Ground-state positivity for a compass model on two triangles that share a side

Each site has a spin ½ with Pauli matrices X, Y, Z, and a string is a product of these. Without a trial state, bound ⟨O⟩ from below in every ground state, for
  (a) H = −X₁X₂ − Y₁Y₃ − 2Z₂Z₃ − Y₂Y₄ − X₃X₄
    O = X₃X₄
  (b) H = 2X₁X₂ + 2Z₁Z₃ + Y₂Y₃ + 2Z₂Z₄ + 2X₃X₄
    O = −Z₂Z₄
  (c) H = −Z₁Z₂ − X₁X₃ − Y₂Y₃ − X₂X₄ − Z₃Z₄
    O = X₁X₃
  (d) H = −3Z₁Z₂ − 3X₁X₃ − 4Y₂Y₃ − 3X₂X₄ − 3Z₃Z₄
    O = X₁X₃

Lower bounds are rounded down. Percentages come from the rounded numbers as printed.

(a) No operator A can lower a ground state's energy E₀, so ⟨A†[H, A]⟩ = ⟨A†(H − E₀)A⟩ ≥ 0. Write Re for the Hermitian part. Squares have nonnegative means in any state. Take
  A₁ = 3Y₄ + iX₃Z₄
    [H, A₁] = −2Y₁Z₃Z₄ + 4Z₂Y₃Z₄ + 2Y₂X₃X₄ − 6iX₃Z₄ − 2Y₄
    Re(A₁†[H, A₁]) = −12 + 2Y₁Y₃ + 4Z₂Z₃ + 2Y₂Y₄ + 20X₃X₄
  A₂ = 5 − 2X₃X₄ − 2Y₁Y₃ − 4Z₂Z₃ − 2Y₂Y₄
    A₂² = 53 − 20X₃X₄ − 20Y₁Y₃ − 40Z₂Z₃ − 20Y₂Y₄ + 8Y₁Y₂Y₃Y₄
Let W = 10Re(A₁†[H, A₁]) + A₂², and compare it with O term by term:
operator | coefficient in W | in 180·O
X₃X₄ | 10·20 − 20 = 180 | 180
Y₁Y₃ | 10·2 − 20 = 0 | 0
Z₂Z₃ | 10·4 − 40 = 0 | 0
Y₂Y₄ | 10·2 − 20 = 0 | 0
Y₁Y₂Y₃Y₄ | 8 | 0
1 | 10·(−12) + 53 = −67 | 0
So 180·O = W + 67 − 8Y₁Y₂Y₃Y₄. As ⟨W⟩ ≥ 0 and no string's mean exceeds 1 in size, ⟨O⟩ ≥ (67 − 8)/180 = 59/180 ≥ 0.3277.

Numerically (uncertified) the least mean is 0.577, of which the bound proves 57%.

(b) Take
  A₁ = 5X₄ − 2iZ₂Y₄
    [H, A₁] = −8X₁Y₂Y₄ + 4X₂Y₃Y₄ + 20iZ₂Y₄ − 8X₄ + 8Z₂X₃Z₄
    Re(A₁†[H, A₁]) = −80 − 16X₁X₂ − 8Y₂Y₃ − 116Z₂Z₄ − 16X₃X₄
  A₂ = 10Y₂ + 5iX₂Z₄ − 4iX₁Z₂ + 2Y₃ + 4Y₂X₃X₄
    A₂†A₂ = 161 + 100Z₂Z₄ + 80X₁X₂ + 40Y₂Y₃ + 80X₃X₄ + 32X₁X₂X₃X₄
Let W = 5Re(A₁†[H, A₁]) + A₂†A₂:
operator | in W | in 480·O
Z₂Z₄ | 5·(−116) + 100 = −480 | −480
X₁X₂ | 5·(−16) + 80 = 0 | 0
Y₂Y₃ | 5·(−8) + 40 = 0 | 0
X₃X₄ | 5·(−16) + 80 = 0 | 0
X₁X₂X₃X₄ | 32 | 0
1 | 5·(−80) + 161 = −239 | 0
So 480·O = W + 239 − 32X₁X₂X₃X₄. Thus ⟨O⟩ ≥ (239 − 32)/480 = 69/160 ≥ 0.4312.

Numerically the least mean is 0.696, of which the bound proves 62%.

(c) Take
  A₁ = 5Z₁ − 2iY₁X₃
    [H, A₁] = 4X₁Z₂X₃ + 10iY₁X₃ − 4Z₁ + 4Y₁Y₂Z₃ − 4Y₁Y₃Z₄
    Re(A₁†[H, A₁]) = −40 + 8Z₁Z₂ + 58X₁X₃ + 8Y₂Y₃ + 8Z₃Z₄
  A₂ = 10Z₁ − 5iY₁X₃ − 4Z₂ − 4Z₁Y₂Y₃ − 4Z₁Z₃Z₄
    A₂†A₂ = 173 − 100X₁X₃ − 80Z₁Z₂ − 80Y₂Y₃ − 80Z₃Z₄ + 32Z₁Z₂Z₃Z₄
Let W = 10Re(A₁†[H, A₁]) + A₂†A₂:
operator | in W | in 480·O
X₁X₃ | 10·58 − 100 = 480 | 480
Z₁Z₂ | 10·8 − 80 = 0 | 0
Y₂Y₃ | 10·8 − 80 = 0 | 0
Z₃Z₄ | 10·8 − 80 = 0 | 0
Z₁Z₂Z₃Z₄ | 32 | 0
1 | 10·(−40) + 173 = −227 | 0
So 480·O = W + 227 − 32Z₁Z₂Z₃Z₄. Thus ⟨O⟩ ≥ (227 − 32)/480 = 13/32 ≥ 0.4062.

Numerically the least mean is 0.667, of which the bound proves 61%.

(d) Take
  A₁ = 11Z₁ − 4iY₁X₃
    [H, A₁] = 24X₁Z₂X₃ + 66iY₁X₃ − 24Z₁ + 32Y₁Y₂Z₃ − 24Y₁Y₃Z₄
    Re(A₁†[H, A₁]) = −528 + 96Z₁Z₂ + 822X₁X₃ + 128Y₂Y₃ + 96Z₃Z₄
  A₂ = 3 − 8X₁X₃ − 3iY₁Z₂X₃ + 4iX₁Y₂Z₃ − 3iX₁Y₃Z₄
    A₂†A₂ = 107 − 48X₁X₃ − 48Z₁Z₂ − 64Y₂Y₃ − 48Z₃Z₄ + 18Z₁Z₂Z₃Z₄
Let W = Re(A₁†[H, A₁]) + 2A₂†A₂:
operator | in W | in 726·O
X₁X₃ | 822 + 2·(−48) = 726 | 726
Z₁Z₂ | 96 + 2·(−48) = 0 | 0
Y₂Y₃ | 128 + 2·(−64) = 0 | 0
Z₃Z₄ | 96 + 2·(−48) = 0 | 0
Z₁Z₂Z₃Z₄ | 2·18 = 36 | 0
1 | −528 + 2·107 = −314 | 0
So 726·O = W + 314 − 36Z₁Z₂Z₃Z₄. Thus ⟨O⟩ ≥ (314 − 36)/726 = 139/363 ≥ 0.3829.

Numerically the least mean is 0.640, of which the bound proves 60%.